Three-spin clusters in a Heisenberg magnet on a graph of eight sites and eight bonds

Site i has spin sᵢ and spin vector Sᵢ (ħ = 1). Enclose the lowest eigenvalue E₀ of
  (a) H = −S₁·S₂ + 3S₂·S₃ + S₂·S₄ + 3S₃·S₅ − S₄·S₆ + 3S₄·S₇ + S₅·S₈ + 3S₇·S₈, with all spins 1/2
  (b) H = 2S₁·S₂ + S₂·S₃ + 2S₂·S₄ + 2S₃·S₅ + S₄·S₆ + 3S₄·S₇ + 2S₅·S₈ + 2S₇·S₈, with all spins 1/2

Bounds are rounded outwards (lower ones down, upper ones up). Percentages come from the rounded numbers as printed.

(a) Giving each term its own lowest eigenvalue, E₀ ≥ −11. On the doublets of three spins ½, the swaps 2Sᵢ·Sⱼ + ½ act as reflections in mirrors 60° apart. So a cluster with couplings u, v, w has the levels −(u + v + w)/4 ± R/2, with R² = u² + v² + w² − uv − uw − vw, and a quartet at (u + v + w)/4. Split H into these parts:
  −S₁·S₂ ≥ −1/4
  −S₄·S₆ ≥ −1/4
  S₂·S₃ + S₂·S₄ has R² = 1 + 1 − 1 = 1, minimum −1
  2S₂·S₃ + 2S₃·S₅ has R² = 4 + 4 − 4 = 4, minimum −2
  S₃·S₅ + S₅·S₈ has R² = 1, minimum −1
  3S₄·S₇ + 3S₇·S₈ has R² = 9 + 9 − 9 = 9, minimum −3
The shared terms add up: 1 + 2 = 3 for S₂·S₃; 2 + 1 = 3 for S₃·S₅. So E₀ ≥ −15/2 = −7.5.

For an upper bound, take −a + 2b + 2c − d, where a = (1,4)(2,3)(5,6)(7,8), b = (1,6)(2,4)(3,5)(7,8), c = (1,6)(2,3)(4,7)(5,8), d = (1,8)(2,6)(3,5)(4,7) are products of singlets (↑↓ − ↓↑)/√2. Between two of them, Sᵢ·Sⱼ is −3/4 or 3/4 times the overlap if their bonds link i to j in an odd or even number of steps, and otherwise 0. So
  ⟨a|H|a⟩ = (3/4)(−3 − 3) = −9/2
  ⟨a|b⟩ = −1/4, ⟨a|H|b⟩ = (−3/16)(−1 − 3 − 1 − 3 − 1 − 3) = 9/4
  ⟨a|c⟩ = −1/4, ⟨a|H|c⟩ = (−3/16)(−3 − 1 − 3 − 1 − 3) = 33/16
  ⟨a|d⟩ = 1/4, ⟨a|H|d⟩ = (3/16)(−3 − 3 − 3 − 3) = −9/4
  ⟨b|H|b⟩ = (3/4)(−1 − 3 − 3) = −21/4
  ⟨b|c⟩ = 1/4, ⟨b|H|c⟩ = (3/16)(−3 − 1 − 3 − 3 − 1 − 3) = −21/8
  ⟨b|d⟩ = −1/4, ⟨b|H|d⟩ = (−3/16)(−1 − 1 − 3 − 1 − 3 − 3) = 9/4
  ⟨c|H|c⟩ = (3/4)(−3 − 3 − 1) = −21/4
  ⟨c|d⟩ = −1/4, ⟨c|H|d⟩ = (−3/16)(−1 − 3 − 3 − 3 − 1) = 33/16
  ⟨d|H|d⟩ = (3/4)(−3 − 3) = −9/2
and ⟨H⟩ = [−9/2 − 4·(9/4) − 4·(33/16) + 2·(−9/4) + 4·(−21/4) + 8·(−21/8) − 4·(9/4) + 4·(−21/4) − 4·(33/16) − 9/2]/[1 − 4·(−1/4) − 4·(−1/4) + 2·(1/4) + 4 + 8·(1/4) − 4·(−1/4) + 4 − 4·(−1/4) + 1] = −74/11 ≤ −6.7272.

Hence −7.5 ≤ E₀ ≤ −6.7272, a gap of 11% of the trial energy's depth below the spectrum's mean (at 0). Numerically (uncertified) E₀ ≈ −6.9573, so the lower bound has 70% of the slack.

(b) Term by term, E₀ ≥ −45/4. Split H into these parts:
  S₁·S₂ + S₂·S₃ has R² = 1, minimum −1
  S₁·S₂ + S₂·S₄ has R² = 1, minimum −1
  (1/2)S₂·S₄ + (1/2)S₄·S₆ has R² = 1/4 + 1/4 − 1/4 = 1/4, minimum −1/2
  (1/2)S₂·S₄ + (1/2)S₄·S₇ has R² = 1/4, minimum −1/2
  2S₃·S₅ + 2S₅·S₈ has R² = 4, minimum −2
  (1/2)S₄·S₆ + (1/2)S₄·S₇ has R² = 1/4, minimum −1/2
  2S₄·S₇ + 2S₇·S₈ has R² = 4, minimum −2
Here 1 + 1 = 2 for S₁·S₂; 1 + 1/2 + 1/2 = 2 for S₂·S₄; 1/2 + 1/2 = 1 for S₄·S₆; 1/2 + 1/2 + 2 = 3 for S₄·S₇. So E₀ ≥ −15/2 = −7.5.

For an upper bound, take 3a + 3b + 3c − 2d, where a = (1,2)(3,5)(4,6)(7,8), b = (1,2)(3,5)(4,7)(6,8), c = (1,2)(3,6)(4,7)(5,8), d = (1,6)(2,4)(3,5)(7,8). So
  ⟨a|H|a⟩ = (3/4)(−2 − 2 − 1 − 2) = −21/4
  ⟨a|b⟩ = 1/2, ⟨a|H|b⟩ = (3/8)(−2 − 2 − 1 − 3 − 2) = −15/4
  ⟨a|c⟩ = 1/4, ⟨a|H|c⟩ = (3/16)(−2 − 2 − 1 − 3 − 2 − 2) = −9/4
  ⟨a|d⟩ = −1/2, ⟨a|H|d⟩ = (−3/8)(−2 − 2 − 2 − 1 − 2) = 27/8
  ⟨b|H|b⟩ = (3/4)(−2 − 2 − 3) = −21/4
  ⟨b|c⟩ = 1/2, ⟨b|H|c⟩ = (3/8)(−2 − 2 − 3 − 2) = −27/8
  ⟨b|d⟩ = −1/4, ⟨b|H|d⟩ = (−3/16)(−2 − 2 − 2 − 1 − 3 − 2) = 9/4
  ⟨c|H|c⟩ = (3/4)(−2 − 3 − 2) = −21/4
  ⟨c|d⟩ = −1/8, ⟨c|H|d⟩ = (−3/32)(−2 − 1 − 2 − 2 − 1 − 3 − 2 − 2) = 45/32
  ⟨d|H|d⟩ = (3/4)(−2 − 2 − 2) = −9/2
and ⟨H⟩ = [9·(−21/4) + 18·(−15/4) + 18·(−9/4) − 12·(27/8) + 9·(−21/4) + 18·(−27/8) − 12·(9/4) + 9·(−21/4) − 12·(45/32) + 4·(−9/2)]/[9 + 18·(1/2) + 18·(1/4) − 12·(−1/2) + 9 + 18·(1/2) − 12·(−1/4) + 9 − 12·(−1/8) + 4] = −3303/512 ≤ −6.4511.

Hence −7.5 ≤ E₀ ≤ −6.4511, a gap of 16% of the trial energy's depth below the spectrum's mean (at 0). Numerically E₀ ≈ −6.6805, so the lower bound has 78% of the slack.